Order of two Bloch levels at k = (1/2, 1/2, 0) in a base-centred orthorhombic lattice with space group Ccc2

A particle in the infinite continuum has H = −∇² + V, with

V = 2 C₁ − 3 C₂ − C₃
C₁ = cos x cos y
C₂ = sin x sin y sin z
C₃ = sin 2z

The coordinates are the phases bᵢ·r of the conventional cell's reciprocal basis, so ∇² = ∂x² + 1.5∂y² + 2∂z², with energies in units of ħ²b₁²/2m. Reciprocal vectors G = (h, j, l) have integer entries with h + j even, and |G|² = h² + 1.5j² + 2l².

At Bloch vector k = (1/2, 1/2, 0), sector A is odd under (x, y, z) → (−x, −y, z). Sector B is even under (−x, −y, z). Bound their lowest levels, E_A and E_B, and Δ = E_B − E_A.

Bounds are rounded outwards (lower ones down, upper ones up). Percentages and bounds on Δ come from the printed numbers.

Term by term V ≥ −(2×1 + 3×1 + 1×1) = −6, and subdividing the cell proves V ≥ v = −3.49.

Sector A has symmetrized waves of kinetic energy 0.625, 2.625, 2.625, …, of which 15 are needed.

function | kinetic energy t | mean square
f₁ = sin(x/2 + y/2) | 0.625 | 1/2
f₂ = sin(3x/2 − y/2) | 2.625 | 1/2
f₃ = sin(x/2 + y/2) sin z | 2.625 | 1/4
f₄ = sin(x/2 + y/2) cos z | 2.625 | 1/4
f₅ = sin(x/2 − 3y/2) | 3.625 | 1/2
f₆ = sin(3x/2 − y/2) sin z | 4.625 | 1/4
f₇ = sin(3x/2 + 3y/2) | 5.625 | 1/2
f₈ = sin(x/2 − 3y/2) sin z | 5.625 | 1/4
f₉ = sin(3x/2 + 3y/2) sin z | 7.625 | 1/4
f₁₀ = sin(x/2 + y/2) sin 2z | 8.625 | 1/4
f₁₁ = sin(x/2 + y/2) cos 2z | 8.625 | 1/4
f₁₂ = sin(3x/2 − y/2) cos 2z | 10.625 | 1/4
f₁₃ = sin(x/2 − 3y/2) cos 2z | 11.625 | 1/4
f₁₄ = sin(3x/2 + 3y/2) cos 2z | 13.625 | 1/4
f₁₅ = sin(x/2 + y/2) cos 3z | 18.625 | 1/4

C₁f₁ = −(1/4) f₁ + (1/4) f₂ − (1/4) f₅ + (1/4) f₇
C₂f₁ = (1/4) f₃ + (1/4) f₆ − (1/4) f₈ − (1/4) f₉
C₃f₁ = f₁₀
Vf₁ = −0.5 f₁ + 0.5 f₂ − 0.75 f₃ − 0.5 f₅ − 0.75 f₆ + 0.5 f₇ + 0.75 f₈ + 0.75 f₉ − f₁₀
C₁f₃ = −(1/4) f₃ + (1/4) f₆ − (1/4) f₈ + (1/4) f₉
C₂f₃ = (1/8) f₁ + (1/8) f₂ − (1/8) f₅ − (1/8) f₇ − (1/8) f₁₁ − (1/8) f₁₂ + (1/8) f₁₃ + (1/8) f₁₄
C₃f₃ = (1/2) f₄ − (1/2) f₁₅
Vf₃ = −0.375 f₁ − 0.375 f₂ − 0.5 f₃ − 0.5 f₄ + 0.375 f₅ + 0.5 f₆ + 0.375 f₇ − 0.5 f₈ + 0.5 f₉ + 0.375 f₁₁ + 0.375 f₁₂ − 0.375 f₁₃ − 0.375 f₁₄ + 0.5 f₁₅

So f₁ has energy θ = 0.625 − 0.5 = 0.125, and squared couplings (after normalization) w₂ = 0.5² = 0.25, w₃ = 0.75²/2 = 0.28125, w₅ = 0.5² = 0.25, w₆ = 0.75²/2 = 0.28125, w₇ = 0.5² = 0.25, w₈ = 0.75²/2 = 0.28125, w₉ = 0.75²/2 = 0.28125 and w₁₀ = 1²/2 = 0.5. Orthogonal to f₁ and f₃, H ≥ t + v ≥ 2.625 − 3.49 = −0.865. So E = −1.25 is a lower bound if the Schur complement of H − E on f₁ and f₃ is nonnegative. Each other function lowers that by at most the product of its couplings over t + v − E, which leaves 1/2 × [[a, b], [b, c]], with
a = 1.375 − 0.25/0.385 − 0.25/1.385 − 0.28125/2.385 − 0.53125/3.385 − 0.28125/5.385 − 0.5/6.385 ≥ 0.139
c = 1.6875 − 0.265625/0.385 − 0.140625/1.385 − 0.125/2.385 − 0.265625/3.385 − 0.125/5.385 − 0.0703125/6.385 − 0.0703125/8.385 − 0.0703125/9.385 − 0.0703125/11.385 − 0.125/16.385 ≥ 0.701
|b| = |−0.375 + 0.1875/0.385 + 0.1875/1.385 + 0.1875/2.385 − 0.1875/5.385| ≤ 0.292
As a > 0 and ac ≥ b², E_A ≥ −1.25. From above, f₁ + u f₃ has energy (0.125 − 0.75 u + 1.0625 u²)/(1 + 0.5 u²), and u = 0.35 gives E_A ≤ 0.00.

Sector B starts at t = 0.625, 2.625, 2.625, …, of which 15 are needed.

function | t | mean square
g₁ = cos(x/2 + y/2) | 0.625 | 1/2
g₂ = cos(3x/2 − y/2) | 2.625 | 1/2
g₃ = cos(x/2 + y/2) cos z | 2.625 | 1/4
g₄ = cos(x/2 + y/2) sin z | 2.625 | 1/4
g₅ = cos(x/2 − 3y/2) | 3.625 | 1/2
g₆ = cos(3x/2 − y/2) sin z | 4.625 | 1/4
g₇ = cos(3x/2 + 3y/2) | 5.625 | 1/2
g₈ = cos(x/2 − 3y/2) sin z | 5.625 | 1/4
g₉ = cos(3x/2 + 3y/2) sin z | 7.625 | 1/4
g₁₀ = cos(x/2 + y/2) cos 2z | 8.625 | 1/4
g₁₁ = cos(x/2 + y/2) sin 2z | 8.625 | 1/4
g₁₂ = cos(3x/2 − y/2) cos 2z | 10.625 | 1/4
g₁₃ = cos(x/2 − 3y/2) cos 2z | 11.625 | 1/4
g₁₄ = cos(3x/2 + 3y/2) cos 2z | 13.625 | 1/4
g₁₅ = cos(x/2 + y/2) cos 3z | 18.625 | 1/4

C₁g₁ = (1/4) g₁ + (1/4) g₂ + (1/4) g₅ + (1/4) g₇
C₂g₁ = −(1/4) g₄ + (1/4) g₆ + (1/4) g₈ − (1/4) g₉
C₃g₁ = g₁₁
Vg₁ = 0.5 g₁ + 0.5 g₂ + 0.75 g₄ + 0.5 g₅ − 0.75 g₆ + 0.5 g₇ − 0.75 g₈ + 0.75 g₉ − g₁₁
C₁g₄ = (1/4) g₄ + (1/4) g₆ + (1/4) g₈ + (1/4) g₉
C₂g₄ = −(1/8) g₁ + (1/8) g₂ + (1/8) g₅ − (1/8) g₇ + (1/8) g₁₀ − (1/8) g₁₂ − (1/8) g₁₃ + (1/8) g₁₄
C₃g₄ = (1/2) g₃ − (1/2) g₁₅
Vg₄ = 0.375 g₁ − 0.375 g₂ − 0.5 g₃ + 0.5 g₄ − 0.375 g₅ + 0.5 g₆ + 0.375 g₇ + 0.5 g₈ + 0.5 g₉ − 0.375 g₁₀ + 0.375 g₁₂ + 0.375 g₁₃ − 0.375 g₁₄ + 0.5 g₁₅

Here θ = 0.625 + 0.5 = 1.125, and w₂ = 0.5² = 0.25, w₄ = 0.75²/2 = 0.28125, w₅ = 0.5² = 0.25, w₆ = 0.75²/2 = 0.28125, w₇ = 0.5² = 0.25, w₈ = 0.75²/2 = 0.28125, w₉ = 0.75²/2 = 0.28125 and w₁₁ = 1²/2 = 0.5. Keeping g₁ and g₄, with E = −1.23 below 2.625 − 3.49:
a = 2.355 − 0.25/0.365 − 0.25/1.365 − 0.28125/2.365 − 0.53125/3.365 − 0.28125/5.365 − 0.5/6.365 ≥ 1.079
c = 2.1775 − 0.265625/0.365 − 0.140625/1.365 − 0.125/2.365 − 0.265625/3.365 − 0.125/5.365 − 0.0703125/6.365 − 0.0703125/8.365 − 0.0703125/9.365 − 0.0703125/11.365 − 0.125/16.365 ≥ 1.15
|b| = |0.375 + 0.1875/0.365 + 0.1875/1.365 + 0.1875/2.365 − 0.1875/5.365| ≤ 1.071
As a > 0 and ac ≥ b², E_B ≥ −1.23. From above, g₁ + u g₄ has energy (1.125 + 0.75 u + 1.5625 u²)/(1 + 0.5 u²), and u = −0.35 gives E_B ≤ 1.00.

So far −1.23 ≤ Δ ≤ 2.25, which leaves the order open. Now let P project on a sector's n functions of least kinetic energy, listed above or not. Ritz's upper bound ignores the rest. Schur's lower bound keeps the couplings to them, but lowers V to −3.49 among them. Aronszajn's lowers W = V + 3.49 ≥ 0 to WP(PWP)⁻¹PW, and also bounds the second level, which Temple's inequality needs.

sector | n | Ritz (upper) | Schur | Aronszajn | Temple | (upper − best lower)/splitting | time
A | 1 | 0.13 | −1.41 | −1.18 | no bound | 187% | 5 ms
A | 4 | −0.06 | −0.79 | −0.63 | −7.30 | 81% | 5 ms
A | 10 | −0.22 | −0.41 | −0.40 | −0.98 | 26% | 6 ms
A | 28 | −0.3399 | −0.3462 | −0.3459 | −0.3964 | 0.85% | 7 ms
A | 63 | −0.34451 | −0.34494 | −0.34493 | −0.35097 | 0.060% | 15 ms
A | 153 | −0.3448796 | −0.3448808 | −0.3448808 | −0.3449150 | 0.00017% | 59 ms
B | 1 | 1.13 | −1.18 | −1.01 | no bound | 305% | 5 ms
B | 4 | 0.78 | −0.42 | −0.21 | no bound | 141% | 4 ms
B | 10 | 0.47 | 0.29 | 0.30 | −0.18 | 24% | 7 ms
B | 28 | 0.367 | 0.355 | 0.355 | 0.285 | 1.7% | 8 ms
B | 63 | 0.35781 | 0.35746 | 0.35746 | 0.35313 | 0.050% | 17 ms
B | 153 | 0.3575041 | 0.3575005 | 0.3575005 | 0.3574184 | 0.00051% | 60 ms

Hence 0.7023801 ≤ Δ ≤ 0.7023849, and A is lower. Among all the levels at this k (uncertified), E_A is band 1 and E_B is band 2.

First-order perturbation theory gives Δ = 1. Second order gives 0.125 − 0.53125/2 − 0.25/3 − 0.28125/4 − 0.53125/5 − 0.28125/7 − 0.5/8 ≈ −0.503 for A, which is provably too low, by about 23% of |Δ|. For B it gives 1.125 − 0.53125/2 − 0.25/3 − 0.28125/4 − 0.53125/5 − 0.28125/7 − 0.5/8 ≈ 0.497, which is provably too high, by about 20% of |Δ|.

Against E_B ≈ 0.3575, at n = 10 the Ritz value, 0.4644, is 0.1069 too high and the Schur bound, 0.2912, is 0.0663 too low. The omitted part of the state has mean kinetic energy 9.3 and mean potential −0.4 (uncertified), where the bound assumes −3.49. Giving every omitted function the least of their kinetic energies, 6.625, makes the Schur bound 0.1354, which multiplies its error by 3.3. Using the floor −6 instead makes the Schur bound 0.1135, which multiplies its error by 3.7.